A one-dimensional cluster ABCD with contact forces

The real line holds one particle A of mass 2, one particle B of mass 1, one particle C of mass 2 and a fixed centre D. H = Σpᵢ²/2mᵢ + Σgᵢⱼδ(xᵢ − xⱼ) over six pairs (ħ = 1), where g(AB) = 0, g(AC) = −1, g(AD) = −1, g(BC) = −1, g(BD) = −1 and g(CD) = −2. Is ABCD stable, and where is the bottom E of its spectrum?

Decimal bounds, including those on the margin of stability, are rounded outwards (lower ones down, upper ones up). Percentages come from the printed bounds.

A pair of reduced mass μ has the cusp exp(−κ|x|), with κ = −μg: κ(AB) = 0 × 2/3 = 0, κ(AC) = 1 × 1 = 1, κ(AD) = 1 × 2 = 2, κ(BC) = 1 × 2/3 = 2/3, κ(BD) = 1 × 1 = 1 and κ(CD) = 2 × 2 = 4. So AC is bound at −½ × 1 × 1 = −1/2, AD is bound at −½ × 2 × 1 = −1, BC is bound at −½ × 2/3 × 1 = −1/3, BD is bound at −½ × 1 × 1 = −1/2 and CD is bound at −½ × 4 × 2 = −4.

Share each particle's kinetic energy equally among its attractive pairs (two for A, two for B, three for C), which then have reduced masses μ(AC) = 12/5, μ(AD) = 4, μ(BC) = 3/2, μ(BD) = 2 and μ(CD) = 6. That gives E ≥ −Σμg²/2 = −339/20 = −16.9500.

Barta: E is at least the least Hψ/ψ of any positive ψ. The product ψ of the six cusps cancels every δ, and decays in each gap at the rate a = Σκ of the pairs spanning it. With vᵢ = −∂ᵢ ln ψ/mᵢ, the twelve orderings up to reflection have
ordering | a | v | Hψ/ψ = −Σ½mv² | probability, rounded to sum to 1
ABCD | 3, 14/3, 7 | −3/2, −5/3, −7/6, 0 | −5 | 0.0560
ABDC | 3, 14/3, 17/3 | −3/2, −5/3, 0, 17/6 | −35/3 | 0.0691
ACBD | 3, 20/3, 7 | −3/2, −11/6, −1/3, 0 | −17/3 | 0.0392
ACDB | 3, 20/3, 5/3 | −3/2, −11/6, 0, 5/3 | −7 | 0.1646
ADBC | 3, 6, 17/3 | −3/2, 0, 1/3, 17/6 | −31/3 | 0.0538
ADCB | 3, 6, 5/3 | −3/2, 0, 13/6, 5/3 | −25/3 | 0.1828
BACD | 5/3, 14/3, 7 | −5/3, −3/2, −7/6, 0 | −5 | 0.1008
BADC | 5/3, 14/3, 17/3 | −5/3, −3/2, 0, 17/6 | −35/3 | 0.1245
BCAD | 5/3, 6, 7 | −5/3, −13/6, −1/2, 0 | −19/3 | 0.0784
BDAC | 5/3, 20/3, 17/3 | −5/3, 0, 1/2, 17/6 | −29/3 | 0.0871
CABD | 17/3, 20/3, 7 | −17/6, −1/2, −1/3, 0 | −25/3 | 0.0207
CBAD | 17/3, 6, 7 | −17/6, −1/3, −1/2, 0 | −25/3 | 0.0230
The least value, in ABDC and BADC, proves E ≥ −35/3 ≥ −11.6667. The probabilities go as 1/Πa, and averaging with their unrounded values gives E ≤ −40021/4881 ≤ −8.1993.

The v need not be a gradient. Squaring ∂ᵢ + mᵢvᵢ proves E ≥ −max Σ½mv² whenever the separation speeds of two neighbours, before and after their exchange, add up to at least −2g: 0 for AB, 2 for AC, 2 for AD, 2 for BC, 2 for BD and 4 for CD. The centre D keeps v = 0. The optimum rounds to this, with v reversed and negated in mirror images.
ordering | v | Σ½mv²
ABCD | −1.84, −1.98, −1.74, 0 | 8.3734
ABDC | −1.42, −1.59, 0, 2.26 | 8.38805
ACBD | −2.01, −2.09, −0.33, 0 | 8.46265
ACDB | −1.86, −1.89, 0, 1.67 | 8.42615
ADBC | −1.31, 0, 0.41, 2.57 | 8.40505
ADCB | −1.43, 0, 2.11, 1.95 | 8.39825
BACD | −2, −1.86, −1.71, 0 | 8.3837
BADC | −1.57, −1.4, 0, 2.29 | 8.43655
BCAD | −2.11, −2.42, −0.57, 0 | 8.40735
BDAC | −1.5, 0, 0.6, 2.63 | 8.4019
CABD | −2.78, −0.7, −0.5, 0 | 8.3434
CBAD | −2.8, −0.49, −0.69, 0 | 8.43615
In ADCB, for instance, AD has 1.43 + 0.57 = 2 with DACB, DC has 2.11 + 1.89 = 4 with ACDB and CB has −0.16 + 2.16 = 2 with ADBC. Hence E ≥ −8.46265.

For an upper bound, let the rate in a gap depend freely on the two groups that it separates: a = 3.1 for A–BCD, 1.7 for B–ACD, 5.2 for C–ABD, 7.7 for D–ABC, 4.7 for AB–CD, 6.9 for AC–BD and 6 for AD–BC.
ordering | probability, rounded to sum to 1 | v | Σ½mv² | contacts Σga
ABCD | 0.0510 | −1.55, −1.6, −1.5, 0 | 5.933 | −4.7 − 15.4 = −20.1
ABDC | 0.0755 | −1.55, −1.6, 0, 2.6 | 10.44 | −4.7 − 10.4 = −15.1
ACBD | 0.0347 | −1.55, −1.9, −0.8, 0 | 6.333 | −3.1 − 6.9 − 7.7 = −17.7
ACDB | 0.1573 | −1.55, −1.9, 0, 1.7 | 7.458 | −3.1 − 13.8 − 1.7 = −18.6
ADBC | 0.0591 | −1.55, 0, 0.8, 2.6 | 9.483 | −3.1 − 6 − 5.2 = −14.3
ADCB | 0.1808 | −1.55, 0, 2.15, 1.7 | 8.470 | −3.1 − 12 − 1.7 = −16.8
BACD | 0.0929 | −1.7, −1.5, −1.5, 0 | 5.945 | −4.7 − 15.4 = −20.1
BADC | 0.1376 | −1.7, −1.5, 0, 2.6 | 10.46 | −4.7 − 10.4 = −15.1
BCAD | 0.0728 | −1.7, −2.15, −0.85, 0 | 6.790 | −1.7 − 6 − 7.7 = −15.4
BDAC | 0.0938 | −1.7, 0, 0.85, 2.6 | 8.928 | −1.7 − 6.9 − 5.2 = −13.8
CABD | 0.0207 | −2.6, −0.85, −0.8, 0 | 7.803 | −5.2 − 7.7 = −12.9
CBAD | 0.0238 | −2.6, −0.8, −0.85, 0 | 7.803 | −5.2 − 7.7 = −12.9
The unrounded entries give E ≤ −8.2770, and sums of 3, 8 and 24 such functions give −8.2893, −8.3106 and −8.3294 (1.1 s).

Against E ≤ −8.3294, relative gaps are 103% for shared kinetic energy, 40% for Barta and 0.95% for the unrounded v, whose bound is −8.4084 (40 ms). Uncertified, the optimum's multipliers (and the trial state) give probability 0.180 (0.180) to ADCB, 0.149 (0.155) to ACDB and 0.155 (0.145) to BADC, the trial state's three likeliest orderings, while ⟨δ⟩ is 1.09 (1.09) for AB, 2.22 (2.13) for AC, 2.75 (2.77) for AD, 1.45 (1.39) for BC, 1.57 (1.58) for BD and 4.41 (4.38) for CD.

The same bound on the fragments gives thresholds of at least −6.7730 for B + ACD, at least −5.6126 for A + BCD, −4 for AB + CD, −3/2 for C + ABD, −4/3 for AD + BC, −1 for AC + BD and at least −0.8699 for D + ABC. So ABCD is stable, by at least 1.5564, or about 19% of |E|.